Frustrating spins 1/2 on an 8-site fragment of the triangular lattice

All 8 sites have spin s = 1/2. H = Σ J Sᵢ·Sⱼ over 12 bonds:
J = 2 on 1–3, 2–3, 3–4, 3–5
J = 1 on 4–7, 5–7, 6–7, 7–8
J = x on 1–2, 4–5, 4–6, 5–8
As x rises from 0, bound the first point x* at which the ground state's total spin changes.

Bounds are rounded outwards (lower ones down, upper ones up), and the intercepts and slopes of the states' lines are rounded up. Percentages come from the printed bounds.

Write H = A + xB. For x ≤ 0, Lieb–Mattis applies to the sublattices {1,2,4,5,6,8} and {3,7}, of spins 6×1/2 = 3 and 2×1/2 = 1, so S = 2. Let E be the lowest energy with S = 2, and F that of the other 4 sectors. Certified diagonalization (<0.1 s) gives, at x = 0:
S | multiplets | energy ≥ | slope ⟨B⟩ ≤
0 | 14 | −3.616 | 0.164
1 | 28 | −4.097 | 0.460
2 | 20 | −4.440 | 0.960
3 | 7 | −2.078 | 0.939
4 | 1 | 2.999 | 1.001

Split B into solvable pieces, with S(…) summing spins:
  0.5 S₄·S(5,6) ≥ −0.5×(1/2)×(1 + 1) = −0.5; likewise S₅·S(4,8)
  S₁·S₂ ≥ −(1/2)×(1/2 + 1) = −0.75
  0.5 S₄·S₆ ≥ −0.5×(1/2)×(1/2 + 1) = −0.375; likewise S₅·S₈
Pairs in several pieces get their full J: 2×0.5 = 1 on 4–5, 4–6 (and pairs equivalent by symmetry). So B ≥ −2×0.5 − 0.75 − 2×0.375 = −2.5. By Weyl, F ≥ −4.097 − 2.5x while E's state at x = 0 gives E ≤ −4.439 + 0.96x, so x* ≥ 0.342/3.46 ≥ 0.0988.

E and F are concave, so they lie above their chords and below their states' lines ⟨A⟩ + x⟨B⟩. The spin holds while one of E's lines is under F's chords, and has changed once one of F's lines is under E's chords. A coarse scan first finds the spin changed at x = 1, so start there.
x = 1: E ≥ −3.49 with line −4.428 + 0.94x, and F ≥ −3.939 (S = 0) with line −2.591 − 1.346x.
  −4.439 + 0.96x minus F's chord is −0.342 at 0 and 0.46 at 1, so x* ≥ 1×0.342/0.802 ≥ 0.42.
  S = 1's line from x = 0, −4.096 + 0.46x, minus E's chord is 0.344 at 0 and −0.146 at 1, so x* ≤ 1×0.344/0.49 ≤ 0.71.
x = 0.5: E ≥ −3.962 with line −4.437 + 0.952x, and F ≥ −3.935 (S = 1) with line −4.032 + 0.196x.
  [0, 0.5] is safe: at worst, at 0.5, −3.961 < −3.935.
  −4.437 + 0.952x minus F's chord is −0.026 at 0.5 and 0.454 at 1, so x* ≥ 0.5 + 0.5×0.026/0.48 ≥ 0.527.
  −4.032 + 0.196x minus E's chord is 0.028 at 0.5 and −0.346 at 1, so x* ≤ 0.5 + 0.5×0.028/0.374 ≤ 0.538.
x = 0.54: E ≥ −3.9238 with line −4.4368 + 0.9503x, and F ≥ −3.927 (S = 1) with line −4.0215 + 0.1752x.
  −4.4368 + 0.9503x minus F's chord is −0.02665 at 0.5 and 0.003362 at 0.54, so x* ≥ 0.5 + 0.04×0.02665/0.030012 ≥ 0.5355.
  −4.0215 + 0.1752x minus E's chord is 0.0281 at 0.5 and −0.003092 at 0.54, so x* ≤ 0.5 + 0.04×0.0281/0.031192 ≤ 0.5361.

So 0.5355 ≤ x* ≤ 0.5361. The width is 0.11% of the lower end, and Weyl's bound reached 18% of that end. To first order in x, S = 1 would cross at (−4.097 + 4.44)/(0.96 − 0.46) ≈ 0.686. Classical spins start to cant near 0.500. Further diagonalization finds a ground state with S = 1 at x = 0.538; S = 0 at x = 1, 1.5, 2, 3, 5 and 10.